At which order in the interaction does each density-matrix bound fail? BS₂⁻, (8e, 6o)

The model geometry is linear, with these bond lengths in Å: each B–S 1.68. H is the Coulomb Hamiltonian of 8 electrons in the 6 active orbitals of a ¹Ag CASSCF/cc-pVDZ solution, with 15 inner orbitals (6 ag, 1 b₂g, 1 b₃g, 5 b₁u, 1 b₂u, 1 b₃u) kept full. The orbitals listed are the canonical Hartree–Fock orbitals of this H. This finite model is defined by its integrals in double precision, and its lower bounds say nothing about the continuum.

Orbitals (D2h labels; main atomic weights):
1 (b₂u), 2 (b₃u): π(B–S); S 3p 70%, B 2p 30%
3 (b₂g), 4 (b₃g): nonbonding π; S 3p 99%
5 (b₂u), 6 (b₃u): π*(B–S); B 2p 66%, S 3p 28%

The determinant Φ with occupations |222200⟩ lies at −819.8823 hartree. E is H's lowest singlet eigenvalue, in millihartree (mEh) from there, and −E will be called the correlation energy. Now let F be Φ's Fock operator and H(λ) = F + λ(H − F), with integrals again in double precision. E(λ) is its lowest singlet eigenvalue minus ⟨Φ|H(λ)|Φ⟩. How do the lower bounds on E(λ)/λ² depend on λ?

Energy bounds are rounded outwards (lower ones down, upper ones up). The gaps and percentages that follow come from the printed numbers, and are rounded up where marked ≤.

⟨H⟩ is linear in the one- and two-electron density matrices (the moments), so its minimum under conditions that every state obeys is a lower bound, here certified in interval arithmetic. The minimizing moments are called the optimum. With annihilators a, occupations n = a†a and their total N, ⟨B†B⟩ ≥ 0 for any linear combination B of monomials aa (D), a†a† (Q) or a†a (G). For aaa (T1) or a†aa (T2), the three-electron terms cancel in ⟨B†B + BB†⟩ ≥ 0. The moments are spin-invariant, and obey the sum rules ⟨X(N − 8)⟩ = ⟨XS_z⟩ = 0 for X = 1 or a†a.

The orbital energies are −218, −218, −137, −137, 381, 381 mEh. As λ → 0, E/λ² tends to the MP2 energy. In it, moving electrons i,j → a,b gives −c(x² + y² − xy)/Δ, with the repulsion integrals x = (i,a|j,b) and y = (i,b|j,a), the rise Δ in orbital energies, and c = 1, 2 or 4 orderings of the indices. The largest terms are:
3,4 → 5,6: (3,5|4,6) = −5 and (3,6|4,5) = −44, so −4×(5² + 44² − 5×44)/1036 = −6.7
1,2 → 5,6: (1,5|2,6) = 46 and (1,6|2,5) = 7, so −4×(46² + 7² − 46×7)/1198 = −6.2
1,1 → 5,5: (1,5|1,5) = 60, so −60²/1198 = −3.0
2,2 → 6,6: (2,6|2,6) = 60, so −60²/1198 = −3.0
3,3 → 6,6: (3,6|3,6) = 54, so −54²/1036 = −2.8
4,4 → 5,5: (4,5|4,5) = 54, so −54²/1036 = −2.8
From unrounded integrals, all terms add up to −24.76 (uncertified).

Bounds on E/λ², from above by the numerically exact full-CI state Ψ, with each gap as a share of that correlation energy. Pauli caps each spin orbital at one electron, and – was not solved.
λ | weight of Φ | upper | D+Pauli | DQ | DG | DQG | DQG+T1 | DQG+T1+T2
1/32 | 0.99998 | −24.8745 | −83851 (336996%) | −72.3 (191%) | −29.50 (19%) | −25.0463 (0.69%) | −24.8912 (0.067%) | –
1/16 | 0.99991 | −24.9963 | −42202 (168733%) | −72.4 (190%) | −29.79 (19%) | −25.1752 (0.72%) | −25.0198 (0.094%) | –
1/8 | 0.9996 | −25.2562 | −21373 (84525%) | −72.6 (187%) | −30.40 (20%) | −25.4529 (0.78%) | −25.2973 (0.16%) | −25.2564 (≤ 0.00080%)
1/4 | 0.9985 | −25.8449 | −10950 (42268%) | −73.2 (183%) | −31.73 (23%) | −26.092 (0.96%) | −25.9371 (0.36%) | −25.8454 (0.0019%)
1/2 | 0.9931 | −27.3351 | −5731 (20866%) | −75.1 (175%) | −34.97 (28%) | −27.738 (1.5%) | −27.584 (0.91%) | −27.3391 (0.015%)
1 | 0.959 | −32.0915 | −3051 (9407%) | −81.9 (155%) | −44.88 (40%) | −33.018 (2.9%) | −32.880 (2.5%) | −32.1317 (0.13%)
2 | 0.115 | −72.82 | −1627 (2134%) | −177.0 (143%) | −109.0 (50%) | −78.54 (7.9%) | −78.23 (7.4%) | −74.85 (2.8%)
−1/2 | 0.9948 | −23.5488 | −8070 (34169%) | −72.0 (206%) | −26.93 (14%) | −23.853 (1.3%) | −23.7004 (0.64%) | −23.5524 (0.015%)
−1 | 0.978 | −23.4852 | −4231 (17916%) | −73.5 (213%) | −27.60 (18%) | −24.217 (3.1%) | −24.018 (2.3%) | −23.5011 (0.068%)
seconds at λ = 1 | – | – | 0.02 | 0.03 | 0.04 | 0.06 | 0.1 | 0.4

If a gap in E goes as λᵖ, then doubling λ multiplies the gap in E/λ² by 2ᵖ⁻².
conditions | λ | p
D+Pauli | 1/32 to 1/16 | 2 + log₂(42177.0037/83826.1255) = 1.0
DQ | 1/32 to 1/16 | 2 + log₂(47.4037/47.4255) = 2.0
DG | 1/32 to 1/16 | 2 + log₂(4.7937/4.6255) = 2.1
DQG | 1/32 to 1/16 | 2 + log₂(0.1789/0.1718) = 2.1
DQG+T1 | 1/32 to 1/16 | 2 + log₂(0.0235/0.0167) = 2.5
DQG+T1+T2 | 1/2 to 1 | 2 + log₂(0.0402/0.0040) = 5.3
To judge by these couplings: D+Pauli fails already at first order; DQ, DG and DQG get the second-order (MP2) term wrong; DQG+T1+T2 has an error that falls much faster than λ²; the order is not clear for DQG+T1.

An eigenvalue is the least value of a condition's mean square over B with coefficients of norm 1. These are uncertified, like the moments below (– if above −10⁻⁵).
λ | 1/8 | 1/4 | 1/2 | 1 | 2 | −1/2 | −1
G at the DQ optimum | −0.0022 | −0.0088 | −0.036 | −0.16 | −1.0 | −0.035 | −0.13
T1 at the DQG optimum | – | −0.00002 | −0.00012 | −0.0018 | −0.037 | −0.00007 | −0.00076
T2 at the DQG optimum | – | −0.00004 | −0.00021 | −0.0019 | −0.12 | −0.00011 | −0.00082

At λ = 1/4, the DQ optimum violates G, for example on orbitals 3, 4 [nonbonding π] and 5, 6 [π*(B–S)]. Take B₁ = a†₅↑a₄↑, B₂ = a†₄↓a₅↓ and B₃ = a†₃↑a₆↑.
rounded mean of | Ψ | DQ
B₁†B₁ = n₄↑(1−n₅↑) = n₄↑ − n₄↑n₅↑ | 0.9992 | 0.9979
B₂†B₂ = (1−n₄↓)n₅↓ = n₅↓ − n₄↓n₅↓ | 0.0004 | 0.0011
B₃†B₃ = (1−n₃↑)n₆↑ = n₆↑ − n₃↑n₆↑ | 0.0004 | 0.0011
B₁†B₂ = a†₄↑a₅↑a†₄↓a₅↓ = a†₄↑a†₄↓a₅↓a₅↑ | −0.0136 | −0.0341
B₁†B₃ = a†₄↑a₅↑a†₃↑a₆↑ = −a†₃↑a†₄↑a₆↑a₅↑ | 0.0098 | 0.0334
B₂†B₃ = a†₅↓a₄↓a†₃↑a₆↑ = −a†₃↑a†₅↓a₆↑a₄↓ | −0.0003 | 0.0000
For B = B₁ + 11B₂ − 11B₃, the last column gives ⟨B†B⟩ = 0.9979 + 121×0.0011 + 121×0.0011 − 22×0.0341 − 22×0.0334 − 242×0.0000 = −0.2209, against 0.6538 in Ψ.

At λ = 1/4, the DQG optimum violates T2, for example on orbitals 1, 2 [π(B–S)] and 5, 6 [π*(B–S)]. Take B₁ = a†₂↓a₆↑a₁↓ and B₂ = a†₂↓a₅↓a₂↑ (braces are anticommutators).
rounded mean of | Ψ | DQG
{B₁†, B₁} = n₁↓(1−n₂↓)n₆↑ + (1−n₁↓)n₂↓(1−n₆↑) = n₂↓ − n₁↓n₂↓ + n₁↓n₆↑ − n₂↓n₆↑ | 0.000358 | 0.000366
{B₂†, B₂} = n₂↑(1−n₂↓)n₅↓ + (1−n₂↑)n₂↓(1−n₅↓) | 0.000148 | 0.000112
{B₁†, B₂} = [(1−n₂↓) + n₂↓]a†₁↓a†₆↑a₅↓a₂↑ = a†₁↓a†₆↑a₅↓a₂↑ | −0.000223 | −0.000223
In the last column the cross term's size exceeds the Cauchy–Schwarz limit √(0.000366×0.000112) = 0.000202. For B = B₁ + 2B₂, ⟨B†B + BB†⟩ = 0.000366 + 4×0.000112 − 4×0.000223 = −0.000078, against 0.000058 in Ψ.

At λ = 2, the DQ optimum violates G, for example on orbitals 1, 2 [π(B–S)] and 3, 4 [nonbonding π]. Take B₁ = a†₂↓a₃↓ and B₂ = a†₁↑a₄↑.
rounded mean of | Ψ | DQ
B₁†B₁ = (1−n₂↓)n₃↓ = n₃↓ − n₂↓n₃↓ | 0.257 | 0.165
B₂†B₂ = (1−n₁↑)n₄↑ = n₄↑ − n₁↑n₄↑ | 0.257 | 0.165
B₁†B₂ = a†₃↓a₂↓a†₁↑a₄↑ = −a†₁↑a†₃↓a₄↑a₂↓ | 0.014 | 0.579
In the last column the cross term's size exceeds the Cauchy–Schwarz limit √(0.165×0.165) = 0.165. For B = B₁ − B₂, ⟨B†B⟩ = 0.165 + 0.165 − 2×0.579 = −0.828, against 0.486 in Ψ.

At λ = 2, the DQG optimum violates T1, for example on orbitals 2 [π(B–S)] and 5, 6 [π*(B–S)]. Take B₁ = a₅↓a₅↑a₂↑, B₂ = a₆↑a₂↓a₂↑ and B₃ = a₆↓a₆↑a₂↑.
rounded mean of | Ψ | DQG
{B₁†, B₁} = n₂↑n₅↑n₅↓ + (1−n₂↑)(1−n₅↑)(1−n₅↓) = 1 − n₂↑ − n₅↑ − n₅↓ + n₂↑n₅↑ + n₂↑n₅↓ + n₅↑n₅↓ | 0.276 | 0.305
{B₂†, B₂} = n₂↑n₂↓n₆↑ + (1−n₂↑)(1−n₂↓)(1−n₆↑) | 0.182 | 0.192
{B₃†, B₃} = n₂↑n₆↑n₆↓ + (1−n₂↑)(1−n₆↑)(1−n₆↓) | 0.061 | 0.033
{B₁†, B₂} = [n₂↑ + (1−n₂↑)]a†₅↑a†₅↓a₆↑a₂↓ = a†₅↑a†₅↓a₆↑a₂↓ | 0.001 | −0.001
{B₁†, B₃} = [n₂↑ + (1−n₂↑)]a†₅↑a†₅↓a₆↓a₆↑ = a†₅↑a†₅↓a₆↓a₆↑ | −0.024 | −0.043
{B₂†, B₃} = −[n₂↑n₆↑ − (1−n₂↑)(1−n₆↑)]a†₂↓a₆↓ = (1 − n₂↑ − n₆↑)a†₂↓a₆↓ | −0.088 | −0.082
For B = B₁ + 2B₂ + 5B₃, the last column gives ⟨B†B + BB†⟩ = 0.305 + 4×0.192 + 25×0.033 − 4×0.001 − 10×0.043 − 20×0.082 = −0.176, against 0.533 in Ψ.

At λ = −1, the DG optimum violates Q, for example on orbitals 1, 2 [π(B–S)] and 3, 4 [nonbonding π]. Take B₁ = a†₃↓a†₄↑ and B₂ = a†₁↑a†₂↓.
rounded mean of | Ψ | DG
B₁†B₁ = (1−n₃↓)(1−n₄↑) = 1 − n₃↓ − n₄↑ + n₃↓n₄↑ | 0.0020 | 0.0000
B₂†B₂ = (1−n₁↑)(1−n₂↓) = 1 − n₁↑ − n₂↓ + n₁↑n₂↓ | 0.0013 | −0.0003
B₁†B₂ = a₄↑a₃↓a†₁↑a†₂↓ = a†₁↑a†₂↓a₄↑a₃↓ | 0.0016 | 0.0028
The last column's −0.0003 for B₂ is already impossible, and the cross term makes it worse. For B = B₁ − B₂, ⟨B†B⟩ = 0.0000 − 0.0003 − 2×0.0028 = −0.0059, against 0.0001 in Ψ.

The DQ gap is 3.9 times the DG gap with repulsion (λ = 1), and 12 times it with attraction (λ = −1).